Handy–Bessis bounds for a linear rotor in the potential −4 cos²θ, with M = 0

A linear rigid rotor at an angle θ to a field has H = J² + V, with V = −4 cos²θ, in units of its rotational constant. Its angular momentum about the field is M = 0, and J is not truncated. Bound the lowest level of this sector, E₀.

Bounds, including derived ones, are rounded outwards (lower ones down, upper ones up). Widths come from the printed numbers.

Let z = cos θ, with a prime for d/dz. The lowest state has no node, so μₜ = ∫zᵗψ dz are the moments of a positive measure. For a test function h, (H − E)h = R with
  R = (z² − 1)h″ + 2zh′ + (−4z² − E)h.
At E = E₀, ∫Rψ dz = 0. Taking h = zᵗ for even t gives
  −4μₜ₊₂ + [t(t + 1) − E]μₜ − t(t − 1)μₜ₋₂ = 0
With μ₀ = 1, in terms of E alone,
  μ₂ = −0.25E
  μ₄ = (−8 − 6E + E²)/16
  μ₆ = (−160 − 64E + 26E² − E³)/64
  μ₈ = (−5760 − 1808E + 1036E² − 68E³ + E⁴)/256
  μ₁₀ = (−378880 − 110080E + 70576E² − 5708E³ + 140E⁴ − E⁵)/1024

Their Hankel matrix must be positive, also when weighted by 1 − z². For instance,
  μ₄ − μ₂² = −0.5 − 0.375E ≥ 0
  μ₂μ₆ − μ₄² = (−32 + 32E + 22E² − 7E³)/128 ≥ 0
Where that fails, some h has R > 0, which the integral above forbids at E₀. At E = −2.2,
  h = z² + 1
  h′ = 2z
  h″ = 2
  R = −4z⁴ + 4.2z² + 0.2
R is positive for −1 < z < 1, with minimum 0.20 at z = 0. As h > 0 too, the local energy E + R/h exceeds E, and E₀ > −2.2 (Barta).
At E = −1.62,
  h = z⁴ + 4z² + 5.05
  h′ = 4z³ + 8z
  h″ = 12z² + 8
  R = −4z⁶ + 5.62z⁴ − 1.72z² + 0.181
R is positive for −1 < z < 1, with minimum 0.030 at z ≈ ±0.439. Also h > 0, so E₀ > −1.62.
At E = −1.2,
  h = −z² − 1
  h′ = −2z
  h″ = −2
  R = 4z⁴ − 3.2z² + 0.8
R is positive for −1 < z < 1, with minimum 0.16 at z ≈ ±0.632. Here h < 0, so the local energy E + R/h is below E, and E₀ < −1.2.
At E = −1.574,
  h = −z⁴ − 4z² − 5.06
  h′ = −4z³ − 8z
  h″ = −12z² − 8
  R = 4z⁶ − 5.574z⁴ + 1.944z² + 0.03556
R is positive for −1 < z < 1, with minimum 0.036 at z = 0. Here h < 0, so the local energy E + R/h is below E, and E₀ < −1.574.
The table has the best bounds found as more moments are used, each with an exactly checked h. Diagonalization guides the search for E. The interval's width is relative to the first excitation energy in this sector, E₁ − E₀ ≈ 1.09.

moments up to | largest parity block | E₀ | width | seconds
z² | 1 | [−4.02, 0.01] | 3.7 | 0.02
z⁴ | 2 | [−2.01, −1.33] | 0.62 | 0.03
z⁶ | 2 | [−1.614, −1.580] | 0.031 | 0.04
z⁸ | 3 | [−1.59494, −1.59414] | 7.3×10⁻⁴ | 0.04
z¹⁰ | 3 | [−1.594500, −1.5944882] | 1.1×10⁻⁵ | 0.04
z¹² | 4 | [−1.59449327, −1.59449316] | 1.0×10⁻⁷ | 0.05

With moments up to z⁶: without the matrix weighted by 1 − z², only E₀ ≤ −1.580 is found.

E₀ is concave in the coefficient of z² in V, with slope ⟨z²⟩. The same method gives E₀ ≥ −1.6887767 at −4.2 and E₀ ≥ −1.5016244 at −3.8. The chords to E₀ ≤ −1.59449316 at −4 put ⟨z²⟩ in [0.4643, 0.4715], and diagonalization gives 0.4679.

Perturbation theory about the free rotor multiplies its lowest state by 1 + h₁ + h₂ + …, with
  h₁ = (2/3)z²
  h₂ = (16z² + 18z⁴)/135
Its partial sums, of the terms as rounded, compare with the best bounds on E₀ as follows.

order | energy term | sum | (sum − nearer bound)/(E₁ − E₀)
0 and 1 | −4/3 ≈ −1.3333333 | −1.3333333 | 0.24
2 | −32/135 ≈ −0.2370370 | −1.5703703 | 0.022
3 | −256/8505 ≈ −0.0300999 | −1.6004702 | −0.0055
4 | ≈ 0.0034782 | −1.5969920 | −0.0023
5 | ≈ 0.0024864 | −1.5945056 | −1.1×10⁻⁵
6 | ≈ 0.0002326 | −1.5942730 | 2.0×10⁻⁴

Let E* be the lowest level for M = 1. With test functions (1 − z²)^(1/2) h,
  R = (z² − 1)h″ + 4zh′ + (−4z² + 2 − E)h
  −4μₜ₊₂ + [(t + 1)(t + 2) − E]μₜ − t(t − 1)μₜ₋₂ = 0
  μ₂ = 0.5 − 0.25E
  μ₄ = (16 − 14E + E²)/16
  μ₆ = (384 − 388E + 44E² − E³)/64
At E = 1.11,
  h = z⁴ + 6z² + 13.55
  h′ = 4z³ + 12z
  h″ = 12z² + 12
  R = −4z⁶ + 4.89z⁴ − 0.86z² + 0.0595
R is positive for −1 < z < 1, with minimum 0.018 at z ≈ ±0.317. Also h > 0, so E* > 1.11.
At E = 1.24,
  h = −z² − 2.3
  h′ = −2z
  h″ = −2
  R = 4z⁴ − 1.56z² + 0.252
R is positive for −1 < z < 1, with minimum 0.10 at z ≈ ±0.442. Here h < 0, so the local energy E + R/h is below E, and E* < 1.24.
Moments up to z¹² put E* in [1.11855338, 1.11855340], and E* − E₀ in [2.71304654, 2.71304667].